Raising a lower bound a few operators at a time: 4 electrons in 5 orbitals of BeO at 1.14 Å

BeO, with its nuclei 1.14 Å apart along z. We keep 4 electrons in 5 localized RHF/cc-pVTZ orbitals, and freeze the other 8. Filled in the mean field: 1 = πx(Be–O), 2 = σ(Be–O). Empty: 3 = πx*(Be–O), 4 = πy*(Be–O), 5 = σ*(Be–O).

Let a_p and b_p remove an up and a down electron from orbital p, and E_pq = a_p†a_q + b_p†b_q. Then H = Σ h_pq E_pq + ½ Σ (pq|rs) (E_pq E_rs − δ_qr E_ps) is defined by these rounded integrals, with h_pq = h_qp and (pq|rs) = (qp|rs) = (rs|pq). Any others are set to zero. That can drop small repulsion integrals, apart from their mean field, which we add to h. With that and the rounding, this H is only a model of the active space. Energies are in millihartree.
h11 = −2264, h22 = −3241, h33 = −1344, h44 = −1385, h55 = −1126, h13 = 436, h25 = 345
(11|11) = 623, (11|22) = 672, (11|33) = 428, (11|44) = 400, (11|55) = 418, (22|22) = 819, (22|33) = 449, (22|44) = 449, (22|55) = 465, (33|33) = 384, (33|44) = 352, (33|55) = 337, (44|44) = 384, (44|55) = 337, (55|55) = 344
(12|12) = 124, (13|13) = 107, (14|14) = 10, (15|15) = 29, (23|23) = 31, (24|24) = 31, (25|25) = 68, (34|34) = 16, (35|35) = 29, (45|45) = 29
(11|13) = −149, (11|25) = −103, (22|13) = −168, (22|25) = −147, (33|13) = −40, (33|25) = −41, (44|13) = −41, (44|25) = −41, (55|13) = −52, (55|25) = −46
(12|15) = −8, (12|23) = −48, (12|35) = 46, (13|25) = 68, (15|23) = 19, (15|35) = 7, (23|35) = −12, (24|45) = −12

E₀ is the lowest energy of this finite-basis H for N↑ = 2 up and N↓ = 2 down electrons. Write u_p = a_p†a_p and d_p = b_p†b_p for the occupations. ⟨H⟩ is linear in the moments, the expectation values of normal-ordered products, which make up the reduced density matrices (RDMs). As H is real, we can take the state to be real, so that a product and its adjoint have the same moment. We also average every state over exchanging up and down, so that ⟨d1⟩ = ⟨u1⟩ and so on. Minimizing ⟨H⟩ over all values of the moments that meet a chosen set of necessary conditions is a semidefinite program, and gives a lower bound (the variational 2-RDM method, or bootstrap).

The N-representability conditions that we impose are:
- Sum rules: ⟨(N↑ − 2)X⟩ = ⟨(N↓ − 2)X⟩ = 0, where X is 1, a_p†a_q or b_p†b_q.
- Box bounds: a product of occupations has a moment between 0 and 1, and any other moment is within ±0.5.
- ⟨A†A⟩ ≥ 0 for each single operator A that is a product of one or two creators or annihilators.
- The square O†O has ⟨O†O⟩ ≥ 0 for every real combination O of the operators in a chosen basis, so that their moment matrix ⟨A†B⟩ is positive semidefinite. It has a block for each way of changing N↑ and N↓, up to exchanging them: a†a (with b†b and 1), a†b, aa, ba, a†a†, a†b†, a and a†. Complete blocks give the P (pair), Q (hole pair) and G (particle–hole) conditions.

This H is small enough to diagonalize, so we do that first. To make a trial state, we take the main kets of the exact lowest state, and optimize and round their amplitudes. This trial state, which we don't normalize, gives an upper bound. In its kets, pq creates the singlet pair a_p†b_q† + a_q†b_p†, and pp creates a_p†b_p†.
ψ = 500|11 22⟩ − 61|22 33⟩ + 17|13 22⟩ − 11|13 25⟩ − 11|22 55⟩ − 10|11 55⟩ − 6|11 44⟩ + 6|12 35⟩ − 5|11 33⟩ + 4|25 33⟩
Its energy is U ≈ −7151.001, and its correlation energy, counted from its first ket, is 23. The orbitals hold 1.96, 2.00, 0.04, 0.00 and 0.01 electrons, each rounded separately. By the gap we mean U minus the lower bound, and by a gain or loss a rise or fall of the lower bound. We also solve with complete blocks beforehand, and use that bound and E₀ to judge our progress and decide when to stop.

We start with the operators that come nearest to annihilating ψ, those whose ⟨A†A⟩ in ψ is under 0.5 times its average over all states with this number and spin:
Block a†a: all but the constant, u1, u2, a3†a1, a3†a2, a4†a1, a4†a2, a5†a1, a5†a2, d1, d2, b3†b1, b3†b2, b4†b1, b4†b2, b5†b1 and b5†b2
Block a†b: all but a3†b1, a3†b2, a4†b1, a4†b2, a5†b1 and a5†b2
Block aa: all but a2a1
Block ba: all but b1a1, b2a1, b1a2 and b2a2
Block a†a†: all but a3†a4†, a3†a5† and a4†a5†
Block a†b†: all but a3†b3†, a3†b4†, a3†b5†, a4†b3†, a4†b4†, a4†b5†, a5†b3†, a5†b4† and a5†b5†
Block a: a3, a4, a5
Block a†: a1†, a2†
The bound is then −7678.

At each step we look for single operators or small groups that would rule out the current minimizer, and shortlist them, mainly by cheap estimates that use ψ. We try each candidate by solving again, and keep the one that raises the bound most per operator. Those that we show or work through are picked afterwards: the winner, and a sample that favours large gains and violations. Choices are made before rounding, and ties or very near ties are broken arbitrarily. Gains, losses and computed bounds follow from the rounded gaps, so a very small gain or loss shows as zero. Moments, matrix entries, weights and other diagnostics are each rounded from unrounded values, so they can disagree in the last digits, or show as zero when small. Numbers are computed in floating point unless they are called proved. Proved bounds are rounded outwards, and the windows between them come from the printed numbers, as do percentages. By the minimizer we mean the optimal moments, taken near their analytic centre if they aren't unique.

The dual solution is a certificate: it writes ⟨H⟩ as the bound plus nonnegative terms, such as weighted squares. A term's slack is its value in ψ, so the slacks add up to the gap and show where the bound, or ψ, falls short. In a tight certificate, an operator's square can therefore have a large weight only if the operator nearly annihilates ψ. A certificate's split into squares isn't unique, so squares that we quote in different places can come from different splits.

Step 1. The gap is 527. We try 29 candidates, and show 13.
Terms with most slack, taking at most one from each block: 272(0.5 + ⟨a1†b2†b5a3⟩) has 127; 196(0.5 + ⟨a1†a2†a5a3⟩) has 94; 214(0.5 + ⟨a1†b1†b3a3⟩) has 81.
(a) The minimizer has ⟨d2a1†a3⟩ = 0.5 (0.03 in ψ; coefficient −672 in ⟨H⟩, counting every term with this moment) and ⟨a1†b1†b3a3⟩ = −0.5 (−0.12 in ψ; coefficient 214 in ⟨H⟩). For A = b1†b3, B = u2, C = a3†a1 and D = a5†a2,
⟨A†A⟩ = ⟨u3⟩ − ⟨u1u3⟩ = 0
⟨A†B⟩ = ⟨d2a1†a3⟩ = 0.5, ⟨B†B⟩ = ⟨u2⟩ = 1
⟨A†C⟩ = ⟨a1†b1†b3a3⟩ = −0.5, ⟨B†C⟩ = ⟨u2a1†a3⟩ = 0.5, ⟨C†C⟩ = ⟨u1⟩ − ⟨u1u3⟩ = 1
⟨A†D⟩ = ⟨a1†b2†b5a3⟩ = −0.5, ⟨B†D⟩ = 0, ⟨C†D⟩ = −⟨a1†a5†a3a2⟩ = 0, ⟨D†D⟩ = ⟨u2⟩ − ⟨u2u5⟩ = 1
So O = A − 0.5B + 0.5C + 0.3D has ⟨O†O⟩ = −1.0, against 0.42 in ψ.
Adding u2, a3†a1 and a5†a2 would constrain ⟨a1†b2†b5a3⟩, ⟨a1†a2†a5a3⟩, ⟨a1†b1†b3a3⟩ and ⟨a2†b2†b5a5⟩, whose box-bound terms have slack 127 + 94 + 81 + 65 = 367. They gain 382, and separately they gain 2, 314 and 241.
(b) The minimizer has ⟨a1†a2†a5a3⟩ = −0.5 (−0.02 in ψ; coefficient 196 in ⟨H⟩), ⟨a1†a3⟩ = 0.5 (0.03 in ψ; coefficient 1744 in ⟨H⟩), ⟨u1⟩ = 1, ⟨u3⟩ = 0, ⟨u5⟩ = 0, ⟨u1u3⟩ = 0, ⟨u2u5⟩ = 0 and ⟨u3a2†a5⟩ = 0. For O = a2†a5 − u3 + 0.7 a3†a1,
⟨O†O⟩ = [⟨u5⟩ − ⟨u2u5⟩] + ⟨u3⟩ + 0.49[⟨u1⟩ − ⟨u1u3⟩] − 2⟨u3a2†a5⟩ + 1.4⟨a1†a2†a5a3⟩ − 1.4⟨a1†a3⟩ = 0.00 + 0.00 + 0.49 + 0.00 − 0.70 − 0.70 = −0.91, against 0.43 in ψ.
Adding a3†a1 would constrain ⟨a1†b2†b5a3⟩, ⟨a1†a2†a5a3⟩ and ⟨a1†b1†b3a3⟩, whose box-bound terms have slack 127 + 94 + 81 = 302. It gains 314.
Gains from other candidates: a5†a1 → 158; a5†a2 → 241; b3†b1 → 314; b5†b2 → 241; a5†b2 → 102; b1a1 → 133; b2a1 → 162; b1a2 → 162; b2a2 → 124; a3†b5† → 166; a5†b5† → 94.
We keep a3†a1, which moves an electron from πx(Be–O) to πx*(Be–O). To see why b1†b3 and a3†a1 go together, note that b1†b3|22 33⟩ = a3†a1|11 22⟩. These kets have amplitudes −61 and 500 in ψ, so they cancel in b1†b3 + 0.12 a3†a1. Its square averages to 0.0029 in ψ, against 0.017 for b1†b3 alone. The new certificate has a3†a1 in the square of b2†b5 + 0.79 b1†b3 + 0.72 a2†a5 + 0.21 a3†a1 + …, with weight 645, and its cross terms with a3†a1 supply all of the coefficient 272 of ⟨a1†b2†b5a3⟩ in ⟨H⟩.

Step 2. The gap is 212.7. We try 28 candidates, and show 11.
Slack in each block or other part of the certificate, leaving out any that rounds to zero: box bounds 201, single operators 1, a†a 7, ba 2, a†b† 2.
Terms with most slack: 136(0.5 + ⟨a2†b2†b5a5⟩) has 65; 76(0.5 + ⟨a1†b2†b3a5⟩) has 37.
(a) The minimizer has ⟨a2†b2†b4a4⟩ = −0.5 (−0.01 in ψ; coefficient 62 in ⟨H⟩), ⟨a2†b2†b5a5⟩ = −0.5 (−0.02 in ψ; coefficient 136 in ⟨H⟩), ⟨u2d2⟩ = 0.99, ⟨u4d4⟩ = 0, ⟨u5d5⟩ = 0.00 and ⟨a4†b4†b5a5⟩ = 0.00. For O = b4a4 + b5a5 + 0.7 b2a2,
⟨O†O⟩ = ⟨u4d4⟩ + ⟨u5d5⟩ + 0.49⟨u2d2⟩ + 2⟨a4†b4†b5a5⟩ + 1.4⟨a2†b2†b4a4⟩ + 1.4⟨a2†b2†b5a5⟩ = 0.00 + 0.00 + 0.49 + 0.00 − 0.70 − 0.70 = −0.91, against 0.45 in ψ.
Adding b2a2 would constrain ⟨a2†b2†b5a5⟩, ⟨a2†b2†b3a3⟩ and ⟨a2†b2†b4a4⟩, whose box-bound terms have slack 65 + 30 + 30 = 125. It gains 118.1.
(b) The minimizer has ⟨a2†b2†b3a3⟩ = −0.5 (−0.01 in ψ; coefficient 62 in ⟨H⟩), ⟨u2⟩ = 1.00, ⟨u3⟩ = 0.02 and ⟨u2u3⟩ = 0.02. For O = a2†a3 + 0.4 b3†b2,
⟨O†O⟩ = [⟨u3⟩ − ⟨u2u3⟩] + 0.16[⟨u2⟩ − ⟨u2u3⟩] + 0.8⟨a2†b2†b3a3⟩ = 0.00 + 0.16 − 0.40 = −0.24, against 0.15 in ψ.
Adding b3†b2 would constrain ⟨a1†b2†b3a5⟩ and ⟨a2†b2†b3a3⟩, whose box-bound terms have slack 37 + 30 = 67. It gains 64.8.
(c) The minimizer has ⟨u5⟩ = 0.00 and ⟨u2d5⟩ = 0.00. For O = a2†b5 − 0.4 a5†b2,
⟨O†O⟩ = [⟨u5⟩ − ⟨u2d5⟩] + 0.16[⟨u2⟩ − ⟨u2d5⟩] + 0.8⟨a2†b2†b5a5⟩ = 0.00 + 0.16 − 0.40 = −0.24, against 0.14 in ψ.
Adding a5†b2 would constrain ⟨a2†b2†b5a5⟩ and ⟨a1†b2†b3a5⟩, whose box-bound terms have slack 65 + 37 = 102. It gains 95.3.
Gains from other candidates: a3†a2 and a5†a1 → 92.4; b3†b2 and b5†b1 → 92.4; b4†b2 → 29.6; a3†b1 → 39.3; b1a1 → 39.7; a3†b3† → 32.4; a4†b4† and a5†b5† → 127.8; a5†b5† → 88.0.
We keep b2a2, which takes a pair from σ(Be–O).

Step 3. The gap is 94.6. We try 25 candidates, and show 11.
Terms with most slack: 76(0.5 + ⟨a1†b2†b3a5⟩) has 37; 58(0.5 + ⟨a1†b1†b5a5⟩) has 28; 20(0.5 + ⟨a1†b1†b4a4⟩) has 10.
(a) The minimizer has ⟨a1†b2†b3a5⟩ = −0.5 (−0.01 in ψ; coefficient 76 in ⟨H⟩), ⟨u1⟩ = 0.97, ⟨u5⟩ = 0.01, ⟨u1d3⟩ = 0.02 and ⟨u2d5⟩ = 0.01. For O = a2†b5 − 0.4 a3†b1,
⟨O†O⟩ = [⟨u5⟩ − ⟨u2d5⟩] + 0.16[⟨u1⟩ − ⟨u1d3⟩] + 0.8⟨a1†b2†b3a5⟩ = 0.00 + 0.15 − 0.40 = −0.25, against 0.15 in ψ.
Adding a3†b1 would constrain ⟨a1†b2†b3a5⟩, whose box-bound term has slack 37. It gains 37.6.
(b) The minimizer has ⟨u2⟩ = 0.99, ⟨u3⟩ = 0.02, ⟨u1d2⟩ = 0.97 and ⟨u3d5⟩ = 0.00. For O = a1†b2† + 0.4 a5†b3†,
⟨O†O⟩ = [1 − ⟨u1⟩ − ⟨u2⟩ + ⟨u1d2⟩] + 0.16[1 − ⟨u3⟩ − ⟨u5⟩ + ⟨u3d5⟩] + 0.8⟨a1†b2†b3a5⟩ = 0.01 + 0.16 − 0.40 = −0.23, against 0.15 in ψ.
Adding a5†b3† would constrain ⟨a1†b2†b3a5⟩, whose box-bound term has slack 37. It gains 34.6.
(c) The minimizer has ⟨a1†b1†b4a4⟩ = −0.5 (0.00 in ψ; coefficient 20 in ⟨H⟩), ⟨u4⟩ = 0.00 and ⟨u1u4⟩ = 0. For O = a1†a4 + 0.4 b4†b1,
⟨O†O⟩ = [⟨u4⟩ − ⟨u1u4⟩] + 0.16[⟨u1⟩ − ⟨u1u4⟩] + 0.8⟨a1†b1†b4a4⟩ = 0.00 + 0.16 − 0.40 = −0.24, against 0.16 in ψ.
Adding b4†b1 would constrain ⟨a1†b1†b4a4⟩, whose box-bound term has slack 10. It gains 9.2.
Gains from other candidates: a5†a1 → 63.9; a5†a2 → 5.8; b3†b1 → 2.6; b5†b1 → 63.9; a4†b1 → 9.2; a5†b1 → 25.8; b1a1 → 43.3; b2a1 → 37.0.
We keep a5†a1, which moves an electron from πx(Be–O) to σ*(Be–O).

Step 4. The gap is 30.7. We try 25 candidates, and show 8.
Slack by part: box bounds 10.0, a†a 10.1, a†b 0.6, aa 0.1, ba 9.4, a†b† 0.5.
Terms with most slack: 20(0.5 + ⟨a1†b1†b4a4⟩) has 10; the square of b5a5 + 0.67 b3a3 + 0.35 b4a4 + 0.25 b3a1 + … with weight 354 has 9; the square of b2†b5 + 0.81 b1†b3 + 0.62 a2†a5 + 0.37 u4 + … with weight 584 has 7.
(a) The minimizer has ⟨a1†b1†b4a4⟩ = −0.5 (0.00 in ψ; coefficient 20 in ⟨H⟩), ⟨u1d1⟩ = 0.95 and ⟨u4d4⟩ = 0.00. For O = b4a4 + 0.4 b1a1,
⟨O†O⟩ = ⟨u4d4⟩ + 0.16⟨u1d1⟩ + 0.8⟨a1†b1†b4a4⟩ = 0.00 + 0.15 − 0.40 = −0.25, against 0.16 in ψ.
Adding b1a1 gains 15.6.
(b) The minimizer has ⟨u1⟩ = 0.97 and ⟨u4⟩ = 0.00. For O = a1†b1† + 0.4 a4†b4†,
⟨O†O⟩ = [1 − 2⟨u1⟩ + ⟨u1d1⟩] + 0.16[1 − 2⟨u4⟩ + ⟨u4d4⟩] + 0.8⟨a1†b1†b4a4⟩ = 0.01 + 0.16 − 0.40 = −0.23, against 0.18 in ψ.
Adding a4†b4† gains 8.4.
Gains from other candidates: b3†b1 → 2.7; b4†b1 → 9.2; b5†b2 → 3.5; a3†b1 → 2.7; a4†b1 → 9.2; b2a1 → 1.5.
We keep b1a1, which takes a pair from πx(Be–O). Note that b3a3|22 33⟩ = b1a1|11 22⟩. These kets have amplitudes −61 and 500 in ψ, so they cancel in b3a3 + 0.12 b1a1. Its square averages to 0.00024 in ψ, against 0.015 for b3a3 alone. The new certificate has b1a1 in the square of b3a3 + 0.36 b5a5 + 0.21 b4a4 + 0.1 b1a1 + …, with weight 498, and its cross terms with b1a1 supply all of the coefficient 20 of ⟨a1†b1†b4a4⟩ in ⟨H⟩.

If a square averages to −v at the minimizer, forcing it up to zero should raise the bound by about kv²/2, where k is its stiffness. A new operator often gains more than that, since it allows other squares too. One extra solve gives the stiffness of every square: 1/k = gᵀ(∇²Φ)⁻¹g, where g is the gradient of that average with respect to the independent moments, and Φ = −μ Σ log det is the interior-point solver's barrier, summed over the blocks and scalar inequalities, at the central path's point with μ = gap/200. These estimates can be a poor guide, so we leave them out at steps where box bounds account for much of the gap, and out of a step's table, or its set of worked examples, if that has an estimate far above the gap.

Step 5. The gap is 15.12. We try 30 candidates, and show 9.
Slack by part: single operators 0.1, a†a 7.8, a†b 1.6, aa 0.1, ba 5.2, a†b† 0.3.
Terms with most slack: the square of b2†b5 + 0.55 a2†a5 + 0.43 b1†b3 + 0.23 d3 + … with weight 837 has 5.0; the square of b5a5 + 0.52 b3a3 + 0.39 b4a4 + 0.12 b2a2 + … with weight 577 has 4.5; the square of a3†b3 − 0.99 a5†b5 − 0.86 a2†b2 − 0.39 a1†b1 + … with weight 250 has 1.1.
add | lowest eigenvector of the enlarged matrix | eigenvalue −v | eigenvector's square in ψ | k | kv²/2 | gain
a4†a2 | b2†b4 + 0.04 a4†a2 − 0.03 b5†b4 + … | −0.0013 | 0.00063 | 160000 | 0.14 | 0.41
a5†a2 | 0.7 b1†b3 + 0.6 b2†b5 + 0.4 a1†a3 + 0.1 a5†a2 + … | −0.014 | 0.012 | 34000 | 3.3 | 5.70
a5†a2, b3†b1 | 0.6 b2†b5 + 0.5 b1†b3 + 0.4 a1†a3 + 0.3 a2†a5 + … | −0.022 | 0.010 | 25000 | 6.1 | 8.74
b3†b1 | 0.6 a2†a5 + 0.6 b2†b5 + 0.3 a1†a3 + 0.1 b3†b1 + … | −0.010 | 0.0068 | 82000 | 4.1 | 3.62
b3†b1, b5†b2 | 0.6 a2†a5 + 0.5 a1†a3 + 0.4 b1†b3 + 0.3 b2†b5 + … | −0.022 | 0.010 | 25000 | 6.1 | 8.74
b4†b2 | a2†a4 + 0.04 b4†b2 − 0.03 a5†a4 + … | −0.0013 | 0.00063 | 160000 | 0.14 | 0.41
a3†b1, a5†b2 | 0.7 a2†b5 + 0.7 a1†b3 − 0.1 a3†b1 − 0.09 a5†b2 + … | −0.013 | 0.0047 | 23000 | 1.9 | 3.49
a3†b2 | 0.9 a1†b5 + 0.3 a2†b3 + 0.2 a2†b1 − 0.1 a3†b2 + … | −0.0051 | 0.0051 | 41000 | 0.53 | 0.64
b2a1 | 0.9 b5a3 + 0.5 b3a5 + 0.1 b2a1 + 0.1 b1a5 + … | −0.0092 | 0.0052 | 72000 | 3.0 | 3.55
We keep a5†a2, which moves an electron from σ(Be–O) to σ*(Be–O).

Step 6. The gap is 9.42. We try 29 candidates, and show 8.
Terms with most slack: the square of b2†b5 + 0.56 b1†b3 + 0.45 u4 + 0.41 a2†a5 + … with weight 771 has 2.3; the square of b3a3 + 0.88 b4a4 + 0.45 b5a5 + 0.17 b3a1 + … with weight 303 has 2.0.
(a) The minimizer has ⟨a1†a2†a5a3⟩ = −0.054 (−0.021 in ψ; coefficient 196 in ⟨H⟩) and ⟨a1†b2†b5a3⟩ = −0.055 (−0.033 in ψ; coefficient 272 in ⟨H⟩). For A = a2†a5, B = b2†b5, C = a3†a1 and D = b3†b1,
⟨A†A⟩ = ⟨u5⟩ − ⟨u2u5⟩ = 0.0055
⟨A†B⟩ = ⟨a2†b5†b2a5⟩ = 0.0041, ⟨B†B⟩ = ⟨u5⟩ − ⟨u2u5⟩ = 0.0055
⟨A†C⟩ = ⟨a1†a2†a5a3⟩ = −0.054, ⟨B†C⟩ = ⟨a1†b2†b5a3⟩ = −0.055, ⟨C†C⟩ = ⟨u1⟩ − ⟨u1u3⟩ = 0.98
⟨A†D⟩ = ⟨a1†b2†b5a3⟩ = −0.055, ⟨B†D⟩ = ⟨a1†a2†a5a3⟩ = −0.054, ⟨C†D⟩ = ⟨a1†b3†b1a3⟩ = 0.00, ⟨D†D⟩ = ⟨u1⟩ − ⟨u1u3⟩ = 0.98
So O = A + B + 0.1C + 0.1D has ⟨O†O⟩ = −0.0048, against 0.0052 in ψ.
Adding b3†b1 would give the enlarged matrix the lowest eigenvalue −0.0064, whose eigenvector's square has stiffness 130000, which suggests a gain of 2.7. It gains 3.04.
(b) The minimizer has ⟨a2†b2†b4a4⟩ = −0.040 (−0.012 in ψ; coefficient 62 in ⟨H⟩), ⟨u2d4⟩ = 0.0011 (0.0000 in ψ), ⟨u2⟩ = 0.99 and ⟨u4⟩ = 0.0017. For O = a2†b4 − 0.04 a4†b2,
⟨O†O⟩ = [⟨u4⟩ − ⟨u2d4⟩] + 0.0016[⟨u2⟩ − ⟨u2d4⟩] + 0.08⟨a2†b2†b4a4⟩ = 0.00060 + 0.00158 − 0.00320 = −0.00102, against 0.00080 in ψ.
Adding a4†b2 would give eigenvalue −0.0010 and stiffness 110000, so we expect 0.06. It gains 0.05.
Gains from other candidates: a4†a2 → 0.43; d1 → 0.63; a3†b1 → 0.96; a3†b1 and a5†b2 → 1.49; a3†b3† → 1.29; a3†b5† → 0.34.
We keep b3†b1, which moves an electron from πx(Be–O) to πx*(Be–O).

Step 7. The gap is 6.38. We try 28 candidates, and show 7.
Slack by part: a†a 2.7, a†b 1.1, aa 0.2, ba 2.0, a†b† 0.4.
Terms with most slack: the square of b3a3 + 0.95 b4a4 + 0.26 b5a5 − 0.16 b5a2 + … with weight 340 has 1.7; the square of b2†b5 + 0.22 b1†b3 + 0.09 d5 + 0.08 a2†a5 + … with weight 1520 has 1.3.
add | eigenvector | −v | in ψ | k | kv²/2 | gain
1 | 0.6 b1†b3 + 0.5 a1†a3 + 0.4 b2†b5 − 0.07 + … | −0.0033 | 0.0025 | 97000 | 0.53 | 1.05
u2 | 0.6 b1†b3 + 0.5 a1†a3 + 0.4 b2†b5 − 0.07 u2 + … | −0.0034 | 0.0025 | 92000 | 0.53 | 1.06
b3†b2 | 0.8 a2†a3 − 0.5 b1†b5 + 0.4 a1†a5 + 0.06 b3†b2 + … | −0.0031 | 0.0021 | 110000 | 0.53 | 0.91
b2a1, b1a2 | 0.7 b5a3 + 0.7 b3a5 + 0.05 b2a1 + 0.05 b1a2 + … | −0.0042 | 0.0011 | 81000 | 0.71 | 1.48
a3†b3† | 0.8 a2†b2† + 0.6 a1†b1† + 0.1 a1†b3† + 0.1 a3†b3† + … | −0.0066 | 0.0021 | 27000 | 0.59 | 0.88
a3†b5† | 0.8 a1†b2† + 0.5 a2†b1† − 0.2 a3†b2† + 0.05 a3†b5† + … | −0.0018 | 0.0010 | 110000 | 0.18 | 0.23
a4†b4† | 0.9 a2†b2† + 0.2 a1†b1† − 0.2 a1†b3† + 0.04 a4†b4† + … | −0.0015 | 0.0020 | 230000 | 0.26 | 0.35
We keep u2, which counts the up electrons in σ(Be–O).

Step 8. The gap is 5.32. We try 24 candidates, and show 11.
(a) The minimizer has ⟨a2†b2†b3a3⟩ = −0.06 (−0.01 in ψ; coefficient 62 in ⟨H⟩). For A = a2†b2† and B = a3†b3†,
⟨A†A⟩ = 1 − 2⟨u2⟩ + ⟨u2d2⟩ = 0.0007
⟨A†B⟩ = ⟨a2†b2†b3a3⟩ = −0.057, ⟨B†B⟩ = 1 − 2⟨u3⟩ + ⟨u3d3⟩ = 0.98
So O = A + 0.06B has ⟨O†O⟩ = −0.0026, against 0.0030 in ψ.
Adding a3†b3† would give eigenvalue −0.0089 and stiffness 30000, so we expect 1.2. It gains 1.47.
(b) The minimizer has ⟨a2†b2†b3a3⟩ = −0.06 (−0.01 in ψ; coefficient 62 in ⟨H⟩). For A = a2†a3, B = b3†b2 and C = a5†a1,
⟨A†A⟩ = ⟨u3⟩ − ⟨u2u3⟩ = 0.0014
⟨A†B⟩ = ⟨a2†b2†b3a3⟩ = −0.057, ⟨B†B⟩ = ⟨u2⟩ − ⟨u2u3⟩ = 0.98
⟨A†C⟩ = −⟨a1†a2†a5a3⟩ = 0.030, ⟨B†C⟩ = ⟨a1†b3†b2a5⟩ = 0.00, ⟨C†C⟩ = ⟨u1⟩ − ⟨u1u5⟩ = 0.98
So O = A + 0.06B − 0.03C has ⟨O†O⟩ = −0.0028, against 0.0027 in ψ.
Adding b3†b2 would give eigenvalue −0.0047 and stiffness 87000, so we expect 1.0. It gains 1.70.
(c) The minimizer has ⟨a2†b2†b3a3⟩ = −0.06 (−0.01 in ψ; coefficient 62 in ⟨H⟩). For A = b2†b3, B = a3†a2 and C = a5†a1,
⟨A†A⟩ = ⟨u3⟩ − ⟨u2u3⟩ = 0.0014
⟨A†B⟩ = ⟨a2†b2†b3a3⟩ = −0.057, ⟨B†B⟩ = ⟨u2⟩ − ⟨u2u3⟩ = 0.98
⟨A†C⟩ = ⟨a1†b2†b3a5⟩ = −0.030, ⟨B†C⟩ = −⟨a1†a3†a5a2⟩ = 0.00, ⟨C†C⟩ = ⟨u1⟩ − ⟨u1u5⟩ = 0.98
So O = A + 0.06B + 0.03C has ⟨O†O⟩ = −0.0028, against 0.0033 in ψ.
Adding a3†a2 would give eigenvalue −0.0048 and stiffness 83000, so we expect 1.0. It gains 1.80.
Gains from other candidates: b5†b1 → 0.63; a3†b1 → 0.23; a3†b2 → 0.61; a5†b2 → 0.06; b2a1 → 0.44; b2a1 and b1a2 → 1.28; a3†b5† → 0.05; a4†b4† → 0.30.
We keep a3†a2, which moves an electron from σ(Be–O) to πx*(Be–O).

Step 9. The gap is 3.52. We try 26 candidates, and show 9.
add | eigenvector | −v | in ψ | k | kv²/2 | gain
b3†b2 | 0.7 b1†b5 − 0.6 a2†a3 − 0.4 a1†a5 − 0.04 b3†b2 + … | −0.0011 | 0.00074 | 640000 | 0.39 | 0.49
b5†b1 | 0.8 b2†b3 − 0.4 a1†a5 − 0.4 a2†a3 − 0.04 b5†b1 + … | −0.0012 | 0.00052 | 830000 | 0.60 | 0.62
b5†b2 | 0.6 b1†b3 + 0.6 a1†a3 + 0.3 b2†b5 + 0.05 b5†b2 + … | −0.0014 | 0.00054 | 500000 | 0.49 | 0.53
a3†b1 | 0.8 a1†b3 + 0.6 a2†b5 − 0.2 a3†b3 − 0.1 a3†b1 + … | −0.0014 | 0.00045 | 73000 | 0.07 | 0.10
a3†b2 | 0.9 a1†b5 + 0.3 a2†b3 − 0.3 a3†b5 − 0.04 a3†b2 + … | −0.0012 | 0.0010 | 120000 | 0.09 | 0.05
a3†b2, a5†b1 | 0.7 a1†b5 + 0.6 a2†b3 + 0.2 a2†b1 − 0.1 a3†b5 + … | −0.0023 | 0.00025 | 120000 | 0.32 | 0.35
a5†b1 | 0.8 a2†b3 + 0.4 a2†b1 + 0.4 a1†b5 − 0.04 a5†b1 + … | −0.00071 | 0.00074 | 150000 | 0.04 | 0.03
b2a1 | 0.9 b5a3 + 0.3 b3a5 + 0.2 b5a1 + 0.04 b2a1 + … | −0.0014 | 0.00053 | 420000 | 0.41 | 0.29
a3†b3†, a4†b4†, a5†b5† | 0.8 a2†b2† + 0.6 a1†b1† + 0.09 a3†b3† − 0.04 a1†b3† + … | −0.0065 | 0.00094 | 47000 | 1.0 | 1.10
We keep b5†b1, which moves an electron from πx(Be–O) to σ*(Be–O). Note that b2†b3|13 25⟩ = −b5†b1|11 22⟩. These kets have amplitudes −11 and 500 in ψ, so they cancel in b2†b3 − 0.022 b5†b1. Its square averages to 0.00031 in ψ, against 0.00077 for b2†b3 alone.

Step 10. The gap is 2.896. We try 26 candidates, and show 11.
Terms with most slack: the square of b4a4 + 0.16 b3a3 + 0.14 b5a5 + 0.05 b2a2 + … with weight 669 has 0.8; the square of b2†b5 + 0.5 b1†b3 + 0.2 a1†a3 + 0.13 u5 + … with weight 1137 has 0.7.
(a) The minimizer has ⟨a2†b2†b4a4⟩ = −0.041 (−0.012 in ψ; coefficient 62 in ⟨H⟩), ⟨u2u4⟩ = 0.0018 (0.0000 in ψ), ⟨u2⟩ = 1.00 and ⟨u4⟩ = 0.0018. For O = b2†b4 + 0.04 a4†a2,
⟨O†O⟩ = [⟨u4⟩ − ⟨u2u4⟩] + 0.0016[⟨u2⟩ − ⟨u2u4⟩] + 0.08⟨a2†b2†b4a4⟩ = 0.00000 + 0.00160 − 0.00328 = −0.00168, against 0.00080 in ψ.
Adding a4†a2 would give eigenvalue −0.0017 and stiffness 230000, so we expect 0.33. It gains 0.526.
(b) The minimizer has ⟨a1†b1†b2a2⟩ = −0.0016 (0.0016 in ψ; coefficient 248 in ⟨H⟩). For A = a2†b2†, B = a1†b1† and C = a3†b3†,
⟨A†A⟩ = 1 − 2⟨u2⟩ + ⟨u2d2⟩ = 0.0010
⟨A†B⟩ = ⟨a1†b1†b2a2⟩ = −0.0016, ⟨B†B⟩ = 1 − 2⟨u1⟩ + ⟨u1d1⟩ = 0.0168
⟨A†C⟩ = ⟨a2†b2†b3a3⟩ = −0.017, ⟨B†C⟩ = ⟨a1†b1†b3a3⟩ = −0.121, ⟨C†C⟩ = 1 − 2⟨u3⟩ + ⟨u3d3⟩ = 0.98
So O = A + 0.9B + 0.1C has ⟨O†O⟩ = −0.0037, against 0.0022 in ψ.
Adding a3†b3† would give eigenvalue −0.0025 and stiffness 58000, so we expect 0.18. It gains 0.264.
(c) The minimizer has ⟨a1†a3⟩ = 0.0260 (0.0288 in ψ; coefficient 1744 in ⟨H⟩). For A = a2†b1†, B = a2†b3† and C = a5†b3†,
⟨A†A⟩ = 1 − ⟨u1⟩ − ⟨u2⟩ + ⟨u1d2⟩ = 0.00106
⟨A†B⟩ = −⟨a1†a3⟩ + ⟨d2a1†a3⟩ = 0.0012, ⟨B†B⟩ = 1 − ⟨u2⟩ − ⟨u3⟩ + ⟨u2d3⟩ = 0.0023
⟨A†C⟩ = ⟨a1†b2†b5a3⟩ = −0.035, ⟨B†C⟩ = −⟨a2†a5⟩ + ⟨d3a2†a5⟩ = −0.001, ⟨C†C⟩ = 1 − ⟨u3⟩ − ⟨u5⟩ + ⟨u3d5⟩ = 0.98
So O = A − 0.4B + 0.04C has ⟨O†O⟩ = −0.00073, against 0.00029 in ψ.
Adding a5†b3† would give eigenvalue −0.00080 and stiffness 79000, so we expect 0.025. It gains 0.023.
Gains from other candidates: b4†b2 → 0.526; a4†b2 → 0.069; a5†b1 → 0.052; b2a1 → 0.290; a3†b3† and a4†b4† → 0.567; a3†b3† and a5†b5† → 0.554; a3†b5† → 0.023; a4†b4† and a5†b5† → 0.464.
We keep a4†a2, which moves an electron from σ(Be–O) to πy*(Be–O).

Step 11. The gap is 2.370. We try 23 candidates, and show 6.
add | eigenvector | −v | in ψ | k | kv²/2 | gain
1 | 0.5 b1†b3 + 0.5 b2†b5 − 0.4 u2 + 0.4 + … | −0.00042 | 0.00040 | 460000 | 0.041 | 0.047
b5†b2 | 0.6 b1†b3 + 0.6 a1†a3 + 0.3 b2†b5 + 0.05 b5†b2 + … | −0.0011 | 0.00036 | 770000 | 0.47 | 0.371
b2a1 | 0.9 b5a3 + 0.2 b5a1 + 0.2 b3a5 + 0.03 b2a1 + … | −0.0011 | 0.00036 | 800000 | 0.48 | 0.300
b1a2 | 0.9 b3a5 + 0.2 b1a5 + 0.2 b5a3 + 0.03 b1a2 + … | −0.0011 | 0.00036 | 800000 | 0.48 | 0.300
a3†b3† | 0.7 a1†b1† + 0.7 a2†b2† + 0.1 a3†b3† − 0.07 a2†b5† + … | −0.0029 | 0.0010 | 48000 | 0.20 | 0.306
a3†b3†, a4†b4†, a5†b5† | 0.7 a2†b2† + 0.7 a1†b1† + 0.09 a3†b3† − 0.06 a2†b5† + … | −0.0048 | 0.00039 | 50000 | 0.58 | 0.783
We keep b5†b2, which moves an electron from σ(Be–O) to σ*(Be–O).

Step 12. The gap is 1.999. We try 22 candidates, and show 12.
(a) The minimizer has ⟨a1†b1†b2a2⟩ = −0.0013 (0.0016 in ψ; coefficient 248 in ⟨H⟩). For A = a2†b2†, B = a1†b1†, C = a3†b3† and D = a5†b5†,
⟨A†A⟩ = 1 − 2⟨u2⟩ + ⟨u2d2⟩ = 0.0009
⟨A†B⟩ = ⟨a1†b1†b2a2⟩ = −0.0013, ⟨B†B⟩ = 1 − 2⟨u1⟩ + ⟨u1d1⟩ = 0.0159
⟨A†C⟩ = ⟨a2†b2†b3a3⟩ = −0.017, ⟨B†C⟩ = ⟨a1†b1†b3a3⟩ = −0.123, ⟨C†C⟩ = 1 − 2⟨u3⟩ + ⟨u3d3⟩ = 0.98
⟨A†D⟩ = ⟨a2†b2†b5a5⟩ = −0.033, ⟨B†D⟩ = ⟨a1†b1†b5a5⟩ = −0.022, ⟨C†D⟩ = ⟨a3†b3†b5a5⟩ = 0.00, ⟨D†D⟩ = 1 − 2⟨u5⟩ + ⟨u5d5⟩ = 1.00
So O = A + 0.9B + 0.1C + 0.05D has ⟨O†O⟩ = −0.0071, against 0.00081 in ψ.
Adding a3†b3† and a5†b5† would give eigenvalue −0.0044 and stiffness 53000, so we expect 0.51. They gain 0.688, and separately they gain 0.315 and 0.175.
(b) The minimizer has ⟨u3d5⟩ = 0.0004 (0.0013 in ψ), ⟨u1d2⟩ = 0.98 and ⟨a1†b2†b5a3⟩ = −0.033. For O = b3a5 + 0.03 b1a2,
⟨O†O⟩ = ⟨u3d5⟩ + 0.0009⟨u1d2⟩ + 0.06⟨a1†b2†b5a3⟩ = 0.00040 + 0.00088 − 0.00198 = −0.00070, against 0.00024 in ψ.
Adding b1a2 would give eigenvalue −0.0010 and stiffness 820000, so we expect 0.41. It gains 0.274.
Gains from other candidates: u1 → 0.043; b3†b2 → 0.083; a3†b1 and a5†b2 → 0.163; a3†b2 and a5†b1 → 0.155; a5†b1 → 0.046; a5†b2 → 0.037; b2a1 → 0.274; a3†b3† → 0.315; a3†b3†, a4†b4† and a5†b5† → 0.817; a5†b5† → 0.175.
We keep a3†b3† and a5†b5†. Note that a2†b2†|11 55⟩ = a5†b5†|11 22⟩. These kets have amplitudes −10 and 500 in ψ, so they cancel in a2†b2† + 0.02 a5†b5†. Its square averages to 0.00025 in ψ, against 0.00063 for a2†b2† alone. The new certificate has a5†b5† in the square of a2†b2† + 0.65 a1†b1† − 0.16 a1†b3† + 0.04 a5†b5† + …, with weight 203, and its cross terms with a5†b5† supply 11 of the coefficient 58 of ⟨a1†b1†b5a5⟩ in ⟨H⟩.

Step 13. The gap is 1.311. We try 22 candidates, and show 10.
(a) The minimizer has ⟨u1d3⟩ = 0.0033 (0.0028 in ψ) and ⟨a1†b1†b3a3⟩ = −0.1204 (−0.1194 in ψ; coefficient 214 in ⟨H⟩). For A = a1†b3 and B = a3†b1,
⟨A†A⟩ = ⟨u3⟩ − ⟨u1d3⟩ = 0.01462
⟨A†B⟩ = −⟨a1†b1†b3a3⟩ = 0.1204, ⟨B†B⟩ = ⟨u1⟩ − ⟨u1d3⟩ = 0.978
So O = A − 0.12B has ⟨O†O⟩ = −0.00019, against 0.00028 in ψ.
Adding a3†b1 would give eigenvalue −0.0015 and stiffness 110000, so we expect 0.12. It gains 0.154.
(b) For A = a2†b1† and B = a5†b3†,
⟨A†A⟩ = 1 − ⟨u1⟩ − ⟨u2⟩ + ⟨u1d2⟩ = 0.00052
⟨A†B⟩ = ⟨a1†b2†b5a3⟩ = −0.034, ⟨B†B⟩ = 1 − ⟨u3⟩ − ⟨u5⟩ + ⟨u3d5⟩ = 0.98
So O = A + 0.03B has ⟨O†O⟩ = −0.00064, against 0.00024 in ψ.
Adding a5†b3† would give eigenvalue −0.0011 and stiffness 280000, so we expect 0.17. It gains 0.152.
(c) The minimizer has ⟨u3d5⟩ = 0.0005 (0.0013 in ψ), ⟨a3†b5†b3a5⟩ = 0.0004 (0.0008 in ψ; coefficient 58 in ⟨H⟩), ⟨a1†b2†b3a5⟩ = −0.015 (−0.012 in ψ; coefficient 76 in ⟨H⟩), ⟨u1d2⟩ = 0.98, ⟨a1†b2†b1a2⟩ = 0.00 and ⟨a1†b2†b5a3⟩ = −0.034. For O = b5a3 + b3a5 + 0.05 b2a1 + 0.05 b1a2,
⟨O†O⟩ = 2⟨u3d5⟩ + 0.005⟨u1d2⟩ + 2⟨a3†b5†b3a5⟩ + 0.2⟨a1†b2†b5a3⟩ + 0.2⟨a1†b2†b3a5⟩ + 0.005⟨a1†b2†b1a2⟩ = 0.0010 + 0.0049 + 0.0008 − 0.0068 − 0.0030 + 0.0000 = −0.0031, against 0.00023 in ψ.
Adding b2a1 and b1a2 would give eigenvalue −0.0019 and stiffness 100000, so we expect 0.18. They gain 0.352, and separately they gain 0.157 and 0.157.
Gains from other candidates: u1 and d1 → 0.079; d1 → 0.012; b3†b2 → 0.154; a3†b1 and a5†b2 → 0.343; a5†b1 → 0.039; b1a2 → 0.157; a3†b5† → 0.152.
We keep b2a1 and b1a2.

Step 14. The gap is 0.959. We try 17 candidates, and show 8.
add | eigenvector | −v | in ψ | k | kv²/2 | gain
1 | 0.7 b1†b3 − 0.4 u2 + 0.3 a1†a3 + 0.4 + … | −0.00031 | 0.00022 | 1100000 | 0.053 | 0.053
a3†b1, a5†b2 | 0.7 a2†b5 + 0.6 a1†b3 − 0.2 a3†b3 − 0.2 a1†b1 + … | −0.00090 | 0.00015 | 180000 | 0.073 | 0.110
a4†b2 | a2†b4 − 0.05 a5†b4 − 0.02 a4†b2 + … | −0.00028 | 0.000079 | 490000 | 0.019 | 0.017
a5†b1 | 0.8 a2†b3 + 0.6 a2†b1 + 0.2 a3†b5 − 0.03 a5†b1 + … | −0.00027 | 0.00011 | 350000 | 0.013 | 0.019
a5†b2 | 0.9 a2†b5 − 0.3 a3†b3 − 0.2 a1†b1 − 0.025 a5†b2 + … | −0.00010 | 0.00016 | 420000 | 0.002 | 0.004
a3†b5† | 0.8 a1†b2† − 0.6 a3†b2† − 0.2 a2†b3† + 0.03 a3†b5† + … | −0.00056 | 0.00034 | 370000 | 0.058 | 0.040
a4†b4† | 0.9 a2†b2† + 0.5 a1†b1† − 0.08 a1†b3† + 0.022 a4†b4† + … | −0.00049 | 0.00021 | 1600000 | 0.19 | 0.155
a5†b3† | 0.8 a2†b1† − 0.6 a2†b3† − 0.2 a3†b2† + 0.03 a5†b3† + … | −0.00056 | 0.00034 | 370000 | 0.058 | 0.040
We keep a4†b4†, which puts a pair into πy*(Be–O). The new certificate has a4†b4† in the square of a2†b2† + 0.42 a1†b1† − 0.1 a1†b3† + 0.02 a4†b4† + …, with weight 345, and its cross terms with a4†b4† supply 14 of the coefficient 62 of ⟨a2†b2†b4a4⟩ in ⟨H⟩.

With 16 operators added, the bound is −7151.805 and the gap is 0.804. We stop here, because little is left to gain in this way.

To judge what completing one block would gain, we can add up kv²/2 over the negative eigenvectors that it would have at the last minimizer:
block | lowest eigenvalue | Σ kv²/2 | gain
a†a | −0.00039 | 0.057 | 0.067
a†b | −0.0010 | 0.10 | 0.205
aa | 0 | 0 | 0.000
a†a† | 0.0001 | 0 | 0.000
a†b† | −0.0010 | 0.10 | 0.083
Completing every block, which gives all of P, Q and G, would leave a gap of 0.555. Adding the T1 and T2 conditions as well, ⟨O†O + OO†⟩ ≥ 0 for every cubic O, would leave 0.162.

A cheaper search takes the candidate with the highest score per operator at each step, without trying the others. Let −v be the lowest eigenvalue that the candidate's block would have at the minimizer, and s the average in ψ of that eigenvector's square. From the same start, each score picks up to 13 operators, and stops sooner if it finds no candidate that fits. These are its picks, and the gap after each:
By the violation v: b1a1 → 394; a3†a2 → 244.3; a5†a2 → 88.1; b2a2 → 58.1; a3†a1 → 9.24; a3†b1 → 8.15; b3†b1 → 5.61; d2 → 4.47; a3†b3† → 3.73; a5†a1 → 2.786; a4†a2 → 2.300; a5†b5† → 1.854; b5†b2 → 1.287.
By the relative violation v/(v + s): b1a1 → 394; a3†a1 → 173.0; a2a1 → 171.5; b2a2 → 50.1; a3†b3† → 49.1; a5†b5† → 47.1; a4†a2 → 46.6; a3†b1 → 10.63; a5†b1 → 9.18; a4†b2 → 9.18; b3†b1 → 6.75; a5†a2 → 3.66; a3†b2 → 3.62.
By their product v²/(v + s): b1a1 → 394; a3†a2 → 244.3; a5†a2 → 88.1; b2a2 → 58.1; a3†a1 → 9.24; a3†b1 → 8.15; b3†b1 → 5.61; u2 and b5†b2 → 3.89; a3†b3† → 3.19; a5†a1 → 2.289; a5†b5† → 1.816; a4†a2 → 1.287.
The search above left 1.311 after 13 operators.

The sum-of-squares certificate for the conditions that we chose, rounded to rational numbers and verified in exact arithmetic, proves E₀ ≥ −7151.805. These are some of its main squares:
weight | operator | slack
690 | b2†b5 + 0.53 a2†a5 + 0.43 b1†b3 + 0.23 u4 + … | 0.16
345 | a2†b2† + 0.42 a1†b1† − 0.1 a1†b3† − 0.1 a3†b1† + … | 0.05
306 | b3a3 + 0.23 b3a1 + 0.23 b1a3 + 0.11 b1a1 + … | 0.01
277 | a2†a1 + 0.89 b2†b1 + 0.36 a5†a3 + 0.3 b5†b3 + … | 0.11
245 | u4 − 0.94 d4 + 0.43 a1†a3 + 0.41 b1†b3 + … | 0.04
172 | a2†a5 − 0.93 b1†b3 − 0.46 a1†a3 − 0.18 u5 + … | 0.04
Since b2†b5 puts an electron into the nearly full σ(Be–O), it nearly annihilates ψ, and its square averages to only 0.0021 there.

With the trial state, we have proved −7151.805 ≤ E₀ ≤ −7151.000, a window of 0.805, or 3.5% of ψ's correlation energy. Our earlier diagonalization gave E₀ ≈ −7151.162, so the lower bound is off by 0.643 and the upper by 0.162.